Certified bond orders and spin densities of the cation of calicene in the Hubbard model

The neutral parent is C₈H₆, with the SMILES C1=CC(=C2C=C2)C=C1. Its eight carbons, numbered in that order, have one π orbital each, and the nine bonds are 1–2–3–4–5–6, 7–8, 1–8, 3–7 and 4–6. The Hamiltonian is H = −t Σ hᵢⱼ + U Σ nᵢ↑nᵢ↓, where hᵢⱼ = Σσ (c†ᵢσ cⱼσ + h.c.) hops along a bond. Here t = 1 and U = 4, so energies are in units of t.

Consider the lowest state of this finite lattice model with seven π electrons and total spin S = Sᶻ = 1/2, or the equal mixture if there are several. We bound its expectation values of 12 local operators X, such as h₅₆, Sᶻ₂, n₅↑n₅↓ and S₁·S₈. A bond's order is ⟨hᵢⱼ⟩/2.

Bounds are rounded outwards (lower ones down, upper ones up, after a tiny safety margin that can shift even round values). Ratios and percentages come from the printed numbers.

The Hückel levels are −2.359, −1.816, −0.677, −0.618, 0.871, 1, 1.618 and 1.980, so seven free electrons leave an open shell, with one in the orbital at −0.618. Atom by atom, the frontier orbital is (0.37, 0.60, 0, 0, 0, 0, −0.60, −0.37) at −0.618. A Lanczos vector of spin 1/2 over 3920 determinants shows that the lowest doublet has ⟨H⟩ ≤ −6.1775, against −5.0235 for the best determinant found, a correlation energy of 1.1540. So that doublet's ⟨X⟩ lies between the least and greatest values over all moments that obey its ceiling on ⟨H⟩, make ⟨A†B⟩ a positive semidefinite matrix, and have ⟨A†Z⟩ = 0 for Z = Σnᵢ − 7 and the total Sᶻ − 1/2 and S⁺. They are also invariant under the four permutations of the atoms that preserve H. A and B run over 1, cᵢσ, nᵢ, nᵢ↑nᵢ↓, cᵢ↑cᵢ↓ and the spins Sᵢ and the families below, together with adjoints, spin-rotated images and i ↔ j.

level | added | moments | ⟨H⟩ ≥ | room under the ceiling | room/correlation energy | seconds for all X
1 | nᵢ↓cᵢ↑ on the 8 atoms | 266 | −7.0185 | 0.8410 | 73% | 2.6
2 | Sᶻᵢcⱼ↑ + S⁻ᵢcⱼ↓ on the 9 bonds | 559 | −6.5402 | 0.3627 | 31% | 7.5
3 | Sᶻᵢcₖ↑ + S⁻ᵢcₖ↓ on the 9 pairs i, k two bonds apart; nᵢcⱼ↑ on the 9 bonds | 1588 | −6.3819 | 0.2044 | 18% | 87
4 | stationarity conditions, ⟨[H, A†B]⟩ = 0, true of any eigenstate, for A and B of the form cᵢ↑ or nᵢ↓cᵢ↑ | 1652 | −6.3784 | 0.2009 | 17% | 94

Each end of each interval on ⟨X⟩ has its own verified certificate.

X | free electrons | level 1 | level 2 | level 3 | level 4 | symmetry-averaged trial state
h₁₂ | 0.937 | [0.13, 1.72] | [0.34, 1.53] | [0.423, 1.405] | [0.487, 1.372] | 0.656
h₁₈ | 1.501 | [−0.30, 1.86] | [0.06, 1.70] | [0.215, 1.593] | [0.269, 1.550] | 1.276
h₂₃ | 1.144 | [0.09, 1.37] | [0.36, 1.25] | [0.493, 1.170] | [0.537, 1.119] | 0.948
h₃₄ | 0.887 | [−0.32, 1.69] | [0.16, 1.45] | [0.328, 1.300] | [0.439, 1.167] | 0.850
h₅₆ | 1.438 | [−0.19, 1.88] | [0.49, 1.70] | [0.688, 1.600] | [0.721, 1.513] | 1.292
h₅₆ − h₁₂ | 0.501 | [−1.40, 1.36] | [−0.62, 1.06] | [−0.385, 0.944] | [−0.345, 0.845] | 0.636
Sᶻ₂ | 0.181 | [−0.24, 0.35] | [−0.22, 0.34] | [−0.157, 0.326] | [−0.143, 0.318] | 0.265
Sᶻ₃ | 0.000 | [−0.25, 0.47] | [−0.24, 0.40] | [−0.137, 0.348] | [−0.127, 0.324] | −0.073
n₃↑n₃↓ | 0.348 | [−0.01, 0.44] | [0.00, 0.31] | [0.013, 0.258] | [0.030, 0.204] | 0.130
n₅↑n₅↓ | 0.129 | [−0.01, 0.21] | [0.004, 0.144] | [0.013, 0.119] | [0.021, 0.106] | 0.055
S₁·S₂ | −0.064 | [−0.71, 0.71] | [−0.60, 0.06] | [−0.545, −0.001] | [−0.538, −0.004] | −0.095
S₁·S₈ | −0.204 | [−0.74, 0.74] | [−0.66, 0.19] | [−0.605, 0.099] | [−0.582, 0.094] | −0.463

Level 3 proves that the interaction lowers ⟨n₅↑n₅↓⟩. No level proves that bond 5–6 has a higher order than 1–2, that the interaction lowers ⟨S₁·S₈⟩ or that the spin density on atom 3 is negative, as in the trial state. Subtracting level 4's intervals of h₅₆ and h₁₂ would give [−0.651, 1.026], 1.41 times as wide as bounding the difference itself. Stationarity narrows the intervals by 2% for S₁·S₂ up to 29% for n₃↑n₃↓.

A worse trial state raises the ceiling. At level 3 the interval for h₁₂ then grows like this:

ceiling raised by | room | interval | width/√room
0 | 0.2044 | [0.423, 1.405] | 2.2
0.2 | 0.4044 | [0.245, 1.583] | 2.1
0.6 | 0.8044 | [0.004, 1.773] | 2.0
3 | 3.2044 | [−0.800, 2.001] | 1.6

From the first row to the third, the width goes as the room to the power 0.43.